The saturation field of the Hubbard model with exchange on the sawtooth chain

Spin-½ electrons move on an infinite one-dimensional lattice with sites A and B in each cell. Each cell's bonds, with the far end's cell offset in brackets, are of two types:
  α (base): A–A(1), with t = 1, J = 2
  β (teeth): A–B, B–A(1), with t = 0.7, J = 0.98
Coordination numbers are 4 for A, and 2 for B.

  H = Σ_bonds [−t T_ij + J S_i·S_j] + Σ_sites U d_i,

with T_ij = Σ_σ (c†_iσ c_jσ + h.c.), n_i = n_i↑ + n_i↓, d_i = n_i↑ n_i↓ and S_i the spin at i. Here U = 4. There is n = 1 electron per site. A field adds −ω times the total Sᶻ. What is the least ω = ω_c at which the state with all spins up is a ground state?

Bounds are rounded outwards (lower ones down, upper ones up), and Lanczos's values of Δ up. Percentages come from the printed bounds.

A lower bound on ω_c. The polarized state cannot hop, and is an eigenstate of H with energy 0.495 per site. If one flipped spin changes H by Δ, a dilute gas of them wins for ω < −Δ. Apply S⁻_A, summed over the cells R with phase exp(ikR) at k = π. Lanczos's recursion from this state has the diagonal elements −4.98, 82997/49800, ≈1.6550, ≈0.84935, ≈1.2397 and squared couplings 9.96, ≈7.0356, ≈5.0278, ≈5.3473. Numbers marked ≈ are rounded from exact fractions, which the later steps use. Two vectors give Δ ≤ −6.2397, and further ones −6.3708, −6.3842 and −6.3858.
A larger basis has every configuration, up to translation, that H reaches in a few steps from a flip within one site. With 96 of them, the lowest Δ is about −2.883 at k = 0, −3.024 at π/6, −3.524 at π/3, −4.401 at π/2, −5.378 at 2π/3, −6.114 at 5π/6 and −6.386 at π. At k = π the proved bounds are:
steps | configurations | ω_c is at least
1 | 8 | 6.2696
2 | 16 | 6.3746
3 | 24 | 6.3849
4 | 32 | 6.3859
6 | 48 | 6.3860
Going on to 96 configurations adds nothing at this precision.
The flip can also fall apart. A hole at k = π changes H by at most −3.4900, and a distant down electron at k = 0 by at most −0.0418, so ω_c ≥ 3.5318, which is no better.

An upper bound. Spread the terms of one cell of H − ωSᶻ − μ Σ n_i over equivalent places in a cluster operator h, or in several (I, II, …). The whole is then a positive sum of symmetric copies of these, so if all spins up is lowest in each, it is an exact ground state. The table has the least ω for which this was proved, with each type of term's total shared equally and with the shares optimized. In equal sharing, each of several clusters counts once for every symmetric copy that it has per cell. Sites are named by position, so B1 is site B of cell 1.
row | sites | bonds | equal weights | optimized | excess over 6.386 | seconds
(a) | A0 A1; A0 B0 | 1α; 1β | 12.434 | 7.787 | 22% | 0.1
(b) | A0 B0 A1 | 1α 2β | 7.063 | 7.063 | 11% | 0.1
(c) | A0 B0 A1 A2 | 2α 2β | 7.806 | 6.646 | 4.1% | 0.2
(d) | A0 B0 A1 B1 | 1α 3β | 7.221 | 7.061 | 11% | 0.2
(e) | A0 B0 A1 B1 A2 | 2α 4β | 7.743 | 6.624 | 3.7% | 0.3
(f) | A0 B0 A1 B1 A2 A3 | 3α 4β | 7.968 | 6.483 | 1.5% | 2
(g) | A0 B0 A1 B1 A2 B2 | 2α 5β | 7.617 | 6.623 | 3.7% | 0.9
(h) | A0 B0 A1 B1 A2 B2 A3 | 3α 6β | 7.678 | 6.468 | 1.3% | 3

Row (a), with sites numbered from 1 as listed, has bonds α 12 in I and β 12 in II. At ω = 7.79 and μ = 2, take
  h on I = −T_12 + 2 S_1·S_2 + 4.319(d_1 + d_2)/2 − 2.159(n_1 + n_2)/2 − 5.764(Sᶻ_1 + Sᶻ_2)/2.
  h on II = −1.4 T_12 + 1.96 S_1·S_2 − 0.319 d_1 + 4 d_2 + 0.159 n_1 − 2 n_2 − 2.026 Sᶻ_1 − 7.79 Sᶻ_2.
All spins up has −4.541 and −6.259. With Sᶻ lower by ½, 1, 3/2, … the lowest levels exceed that by about 1.02, 0.001, 3.90, 5.76 on I; 0.0004, 0.002, 6.35, 9.82 on II. So ω_c ≤ 7.79. The table's 7.787 has a separate certificate, not shown, with less rounded coefficients.

Row (b) has bonds α 13, β 12 23. At ω = 7.07 and μ = −0.041, take
  h = −T_13 − 1.4(T_12 + T_23)/2 + 2 S_1·S_3 + 1.96(S_1·S_2 + S_2·S_3)/2 + 4(d_1 + d_3)/2 + 4 d_2 + 0.041(n_1 + n_3)/2 + 0.041 n_2 − 7.07(Sᶻ_1 + Sᶻ_3)/2 − 7.07 Sᶻ_2.
All spins up has −5.998. The levels exceed that by about 0.002, 0.004, 2.02, 5.43, 9.73, 14.14. So ω_c ≤ 7.07. The table's 7.063 has a separate certificate.

Row (c) has bonds α 13 34, β 12 23. At ω = 6.65 and μ = 0.91, take
  h = −0.571 T_13 − 0.429 T_34 − 0.645 T_12 − 0.755 T_23 + 1.91 S_1·S_3 + 0.09 S_3·S_4 + 0.995 S_1·S_2 + 0.965 S_2·S_3 − 0.11 d_1 + 3.59 d_3 + 0.52 d_4 + 4 d_2 + 0.419 n_1 − 1.346 n_3 + 0.017 n_4 − 0.91 n_2 − 2.942 Sᶻ_1 − 3.322 Sᶻ_3 − 0.386 Sᶻ_4 − 6.65 Sᶻ_2.
All spins up has −7.48. The levels exceed that by about 0.0007, 0.002, 0.18, 0.50, 2.65, 5.03, 9.85, 13.30. So ω_c ≤ 6.65. The table's 6.646 has a separate certificate.

Row (h) is best, and equal weights reach only 7.063. Result: 6.386 ≤ ω_c ≤ 6.468. So no larger complex can lie more than 0.082 per flip below the best of the trial states. The upper bound comes from row (h), by a separate certificate that is not shown.